Choosing moments to bound the energy of a C₉H₇ cation with two pentagons in the Pariser–Parr–Pople model

The neutral parent is C₉H₇, with the SMILES [CH2]C1=C2C=CC=C2C=C1. Its nine carbons, numbered in that order, have one π orbital each, and the 10 bonds are 1–2–…–9, 2–9 and 3–7. The Hamiltonian is H = −t Σ hᵢⱼ + U Σ nᵢ↑nᵢ↓ + Σ Vᵢⱼ(nᵢ − 1)(nⱼ − 1), where hᵢⱼ = Σσ (c†ᵢσ cⱼσ + h.c.) hops along a bond. Here t = 2.4 eV and U = 11.13 eV. The geometry is idealized as flat, with bonds of 1.4 Å, regular rings and radial bonds from the rings. The last sum has each pair of atoms once. At r Å apart, Vᵢⱼ is the Mataga–Nishimoto form U/(1 + Ur/14.4) rounded to 0.01 eV, which at the shortest distances gives 5.35 eV at 1.40 Å, 4.05 eV at 2.265 Å and 3.80 eV at 2.495 Å.

E₀ is the lowest energy of this finite lattice model with eight π electrons. Which of 10 families of constraints raise a lower bound on it most cheaply?

Bounds are rounded outwards (lower ones down, upper ones up), and in the table of candidates, shares between 1.5% and 2% are rounded down. Unless stated otherwise, gaps and percentages come from the printed numbers.

The Hückel levels are −5.747, −3.677, −2.711, −1.219, −0.834, 1.134, 3.566, 4.511 and 4.977 eV, so eight free electrons close a shell below a gap of 0.385 eV, at a total of −26.71 eV. With the interaction, the best determinant found, which breaks spin symmetry with |n↑ − n↓| up to 0.58, gives E₀ ≤ −17.092 eV, and a Lanczos vector of spin 1 over 15,876 determinants gives E₀ ≤ −18.687 eV. Their difference, 1.595 eV, serves as the correlation energy.

A ground state makes the matrix ⟨A†B⟩ positive semidefinite for A, B in any list of operators, and has ⟨A†(Σnᵢ − 8)⟩ = 0, so the least ⟨H⟩ under these conditions is a lower bound. The first list has 1, cᵢσ, nᵢ, nᵢ↑nᵢ↓, cᵢ↑cᵢ↓, the spins Sᵢ and their adjoints. Averaging over spin rotations leaves 270 unknown moments, and the bound is −27.380 eV. No state has the optimal moments found. They make atom 3 empty, single and double with probabilities p₀ = 0.010, p₁ = 0.990 and p₂ = 0.000, for which Cauchy–Schwarz limits √(⟨h₂₃⟩² + ⟨h₃₄⟩² + ⟨h₃₇⟩²) to √(8p₁)(√p₀ + √p₂) = 0.28, yet they have √(0.782² + 1.325² + 0.830²) = 1.75.

At atom 2 the equations of motion are
  [c₂↑, H] = −2.4c₁↑ − 2.4c₃↑ − 2.4c₉↑ + 11.13n₂↓c₂↑ + φc₂↑,
  [n₂↓c₂↑, H] = 11.13n₂↓c₂↑ + φn₂↓c₂↑ − 2.4(n₂↓c₁↑ − S⁻₂c₁↓ + c†₁↓c₂↑c₂↓) − 2.4(n₂↓c₃↑ − S⁻₂c₃↓ + c†₃↓c₂↑c₂↓) − 2.4(n₂↓c₉↑ − S⁻₂c₉↓ + c†₉↓c₂↑c₂↓),
where φ = 5.35(n₁ − 1) + 5.35(n₃ − 1) + 5.35(n₉ − 1) + 4.05(n₇ − 1) + … is the potential of the other atoms.
They suggest some of these 10 candidates, each taken together with adjoints, spin-rotated images and i ↔ j:
- Hubbard operators: nᵢ↓cᵢ↑ on the 9 atoms
- hops: Σσ c†ᵢσ cⱼσ on the 10 bonds
- triplet pairs: cᵢ↑cⱼ↑ on the 10 bonds
- spin-dressed electrons: Sᶻᵢcⱼ↑ + S⁻ᵢcⱼ↓ on the 10 bonds
- pair-dressed holes: c†ⱼ↓cᵢ↑cᵢ↓ on the 10 bonds
- spin-3/2 operators: S⁺ᵢcⱼ↓ on the 10 bonds
- exchange operators: Sᵢ·Sⱼ on the 10 bonds
- distant charge dressings: nᵢcₖ↑ on the 14 pairs i, k two bonds apart
- distant pair dressings: c†ₖ↓cᵢ↑cᵢ↓ on the 14 pairs i, k two bonds apart
- two-site density matrices: ρ ⪰ 0 on the 10 bonds

Each round tries every candidate left. The table gives the share of the remaining gap that it closes, and in brackets the moments that it adds. Of those that close at least 2% and a third of the round's largest share, the best per added moment is kept. A row ends when its family is kept. We stop after six rounds. Figures for sets whose bounds aren't printed use unrounded values.

candidate | round 1 | round 2 | round 3 | round 4 | round 5 | round 6
Hubbard operators | 56% (108) | 50% (78)
hops | 28% (250) | 17% (230) | 8% (230) | 23% (230)
triplet pairs | 0% (45) | 0.2% (45) | 0% (45) | 0% (45) | 0.4% (31) | 0.5% (31)
spin-dressed electrons | 0% (336) | 22% (306) | 22% (446)
pair-dressed holes | 28% (312) | 13% (292) | 1.6% (432) | 3% (694) | 9% (666)
spin-3/2 operators | 0% (242) | 1.7% (222) | 0% (222) | 1% (124) | 3% (124) | 1.7% (124)
exchange operators | 0% (185) | 0% (185) | 0% (185) | 0% (185) | 1% (247) | 1% (247)
distant charge dressings | 1.7% (559) | 0.5% (559) | 17% (695) | 20% (1122) | 14% (1056) | 17% (1437)
distant pair dressings | 1% (522) | 1% (522) | 5% (690) | 3% (1061) | 4% (1041) | 9% (1337)
two-site density matrices | 26% (30)

round | added | moments | largest block | seconds for the kept set | E₀ ≥ | gap/correlation energy
1 | two-site density matrices | 300 | 18 | 0.2 | −25.089 | 401%
2 | Hubbard operators | 378 | 18 | 0.3 | −21.888 | 201%
3 | spin-dressed electrons | 824 | 38 | 0.8 | −21.168 | 156%
4 | hops | 1054 | 38 | 1.4 | −20.596 | 120%
5 | pair-dressed holes | 1720 | 58 | 3.3 | −20.421 | 109%
6 | distant charge dressings | 3157 | 86 | 15 | −20.129 | 90%

The spin-dressed electrons work together with the two-site density matrices: they raise the bound by under 0.001 eV in round 1, but by 1.412 eV in round 2. Once the Hubbard operators are in, the gain from hops falls from 1.086 eV to 0.269 eV. Leaving one family out of the final set multiplies its gap by 1.01 (two-site density matrices), 1.66 (Hubbard operators), 1.66 (spin-dressed electrons), 1.29 (hops), 1.14 (pair-dressed holes) and 1.20 (distant charge dressings).

Here are some uncertified moments of the optima found, beside the trial state's. Spin correlations are left out where the energy needn't fix them yet.

moment | round 1 | round 2 | round 6 | trial state
⟨n₁⟩ | 0.743 | 0.813 | 0.824 | 0.834
⟨n₂⟩ | 0.919 | 0.913 | 0.926 | 0.944
⟨n₃⟩ | 0.967 | 0.949 | 0.945 | 0.903
⟨n₄⟩ | 0.877 | 0.865 | 0.872 | 0.876
⟨n₅⟩ | 0.930 | 0.902 | 0.886 | 0.886
⟨n₁↑n₁↓⟩ | 0.017 | 0.034 | 0.043 | 0.050
⟨n₂↑n₂↓⟩ | 0.059 | 0.151 | 0.148 | 0.160
⟨n₃↑n₃↓⟩ | 0.039 | 0.118 | 0.130 | 0.126
⟨n₄↑n₄↓⟩ | 0.034 | 0.089 | 0.086 | 0.108
⟨n₅↑n₅↓⟩ | 0.055 | 0.094 | 0.089 | 0.108
⟨h₁₂⟩ | 1.130 | 1.286 | 1.269 | 1.289
⟨h₂₃⟩ | 0.980 | 0.877 | 0.858 | 0.851
⟨h₂₉⟩ | 1.152 | 0.961 | 0.905 | 0.826
⟨h₃₄⟩ | 1.082 | 1.129 | 1.080 | 1.015
⟨h₃₇⟩ | 0.872 | 0.771 | 0.764 | 0.697
⟨S₁·S₂⟩ | – | – | −0.293 | −0.298
⟨S₂·S₃⟩ | – | – | −0.141 | −0.111
⟨S₂·S₉⟩ | – | – | −0.160 | −0.114
⟨S₃·S₄⟩ | – | – | −0.270 | −0.146

The mean occupations per one-electron orbital, each rounded on its own, are:

level | round 1 | round 2 | round 6 | trial state
−5.747 | 1.997 | 1.989 | 1.949 | 1.946
−3.677 | 1.992 | 1.956 | 1.898 | 1.891
−2.711 | 1.984 | 1.866 | 1.843 | 1.864
−1.219 | 1.317 | 1.157 | 1.161 | 1.004
−0.834 | 0.650 | 0.847 | 0.854 | 0.980
1.134 | 0.034 | 0.114 | 0.137 | 0.148
3.566 | 0.007 | 0.031 | 0.062 | 0.070
4.511 | 0.011 | 0.022 | 0.053 | 0.056
4.977 | 0.009 | 0.017 | 0.043 | 0.041

With the multipliers checked in interval arithmetic, the families kept give −20.129 ≤ E₀ ≤ −18.687 eV. For the plain Hubbard model on the same graph, in units of t, here is the bracket with the first list and Hubbard operators, and the share of it that one more family closes.

model | Hubbard, U = 1t | Hubbard, U = 2t | Hubbard, U = 4t
E₀ ≤ | −9.470 | −8.189 | −6.426
E₀ ≥ | −9.827 | −8.923 | −7.690
hops | 0% | 0% | 0%
triplet pairs | 0% | 0% | 0%
spin-dressed electrons | 54% | 52% | 50%
pair-dressed holes | 4% | 3% | 2%
spin-3/2 operators | 0% | 0% | 0%
exchange operators | 0% | 0% | 0%
distant charge dressings | 15% | 11% | 7%
distant pair dressings | 11% | 7% | 4%
two-site density matrices | 0.3% | 1% | 5%